Three qubits on a triangle with XX coupling, and one mode with transverse coupling

With Pauli matrices X, Y, Z and an untruncated oscillator a, in units of a's quantum,
H = 0.5(Z₁ + Z₂) + Z₃ + 0.25(X₁X₂ + X₁X₃ + X₂X₃) + a†a + (0.5(X₁ + X₃) − X₂)(a + a†).
Bound the ground energy E from below, by sums of squares and by constraints on the ground state's moments.

Bounds are rounded outwards (lower ones down, upper ones up). Gaps and percentages come from the printed numbers, unless stated otherwise.

H is real and commutes with Z₁Z₂Z₃(−1)^(a†a). A Ritz state with up to 20 quanta gives E ≤ −4.597216, which is S ≈ 2.54 below the uncoupled level at −2.060. Dropping the square A†A with A = 0.5(X₁ + X₃) − X₂ + a leaves −1.5 + 0.5(Z₁ + Z₂) + Z₃ + 1.25(X₁X₂ + X₂X₃) − 0.25X₁X₃, so E ≥ −4.7884, a gap of 0.075 S.

Any other squares A†A may be dropped too, if what remains acts on the qubits alone. Letting A combine a, a† and qubit operators of the same symmetry gives −4.6195, closing 88% of that gap. Further terms in A, the best pair first, with the runners-up in brackets:
X₁X₂a and X₁X₂a†: −4.6020, 97% closed (in their place, the pair with X₂X₃a would reach about −4.6067 and that with X₁X₃a −4.6069).
iY₁X₃a and iY₁X₃a†: −4.6013, 98% closed (in their place, the pair with Z₁X₂X₃a would reach about −4.6013 and that with X₁X₃a −4.6014).
X₁X₃a and X₁X₃a†: −4.6002, 98% closed (in their place, the pair with X₂X₃a would reach about −4.6003 and that with iY₁X₂a −4.6003).

Allowing every A that is linear in the oscillator is the same as minimizing ⟨H⟩ over moments of degree 2 with all ⟨A†A⟩ ≥ 0, and gives −4.5987. An eigenstate also has ⟨[H, O]⟩ = 0, which that optimum violates. Of the most violated cases, these four gain most, with shares from unrounded bounds:
[H, X₁X₃a²] = −X₁a − X₃a + 2X₁X₂X₃a − 2X₁X₃a² + 2iX₁Y₃a² + iY₁X₃a² has the mean −0.028. Imposed alone, it closes 1.6% of what is left.
[H, X₂X₃a²] = −X₂a + 2X₃a − X₁X₂X₃a − 2X₂X₃a² + 2iX₂Y₃a² + iY₂X₃a² has the mean 0.023. Imposed alone, it closes 1.2% of what is left.
[H, X₁X₂a²] = 2X₁a − X₂a − X₁X₂X₃a − 2X₁X₂a² + i(X₁Y₂a² + Y₁X₂a²) has the mean 0.014. Imposed alone, it closes under 1% of what is left.
[H, X₁Z₃a] = −0.5Z₃ − 0.5iX₁Y₃ + X₁X₂Z₃ − 0.5iY₃a − X₁Z₃a + iY₁Z₃a − 0.5iX₁X₂Y₃a − i(X₁Y₃a² + X₁Y₃a†a) has the mean 0.0051. Imposed alone, it closes under 1% of what is left.
A ground state has ⟨O†[H, O]⟩ ≥ 0 as well, since O cannot lower its energy. One case limits the fourth moment:
O = a²: ⟨X₁a†²a + X₃a†²a − 2X₂a†²a + 2a†²a²⟩ ≤ 0.

In the table O runs over the products whose commutator fits the degree, and ⟨Oᵢ†[H, Oⱼ]⟩ is a positive matrix. A row keeps the bound from a subset of its constraints if that came out higher.
constraints | moments | lower bound | gap/S | time
degree 2: squares | 103 | −4.5987 | 5.8e-4 | 40 ms
and [H, O] | 103 | −4.59765 | 1.7e-4 | 40 ms
and O†[H, O] | 103 | −4.597265 | 1.9e-5 | 0.3 s
degree 4: squares alone | 251 | −4.5987 | 5.8e-4 | 0.3 s
and O†[H, O] for O = a² | 251 | −4.5984 | 4.7e-4 | 0.2 s
and [H, O] | 251 | −4.59745 | 9.2e-5 | 0.3 s
and O†[H, O] | 251 | −4.597265* | 1.9e-5 | 4 s
*Proved, but the solver was too inaccurate to tell whether these constraints give more.
Squares of degree 4 alone gain nothing, as their quartic terms cannot cancel. The solver's residuals are bounded with the ground state's ‖aᵏψ‖ ≤ 2ᵏ, which follows from taking those powers for O. Maximizing ⟨H⟩ under the last row's constraints gives E ≤ −4.5950 with no trial state.

With ⟨H⟩ held below the Ritz bound, the sixth row encloses these moments of the equal mixture of ground states:
moment | first row's optimum (uncertified) | proved
⟨Z₁⟩ | −0.267 | [−0.266, −0.263]
⟨Z₂⟩ | −0.127 | [−0.126, −0.124]
⟨Z₃⟩ | −0.479 | [−0.4791, −0.4780]
⟨X₁X₂⟩ | −0.954 | [−0.9550, −0.9540]
⟨X₁X₃⟩ | 0.839 | [0.838, 0.840]
⟨X₂X₃⟩ | −0.865 | [−0.8661, −0.8650]
⟨X₁a⟩ | −1.843 | [−1.847, −1.842]
⟨X₂a⟩ | 1.893 | [1.891, 1.896]
⟨X₃a⟩ | −1.688 | [−1.691, −1.687]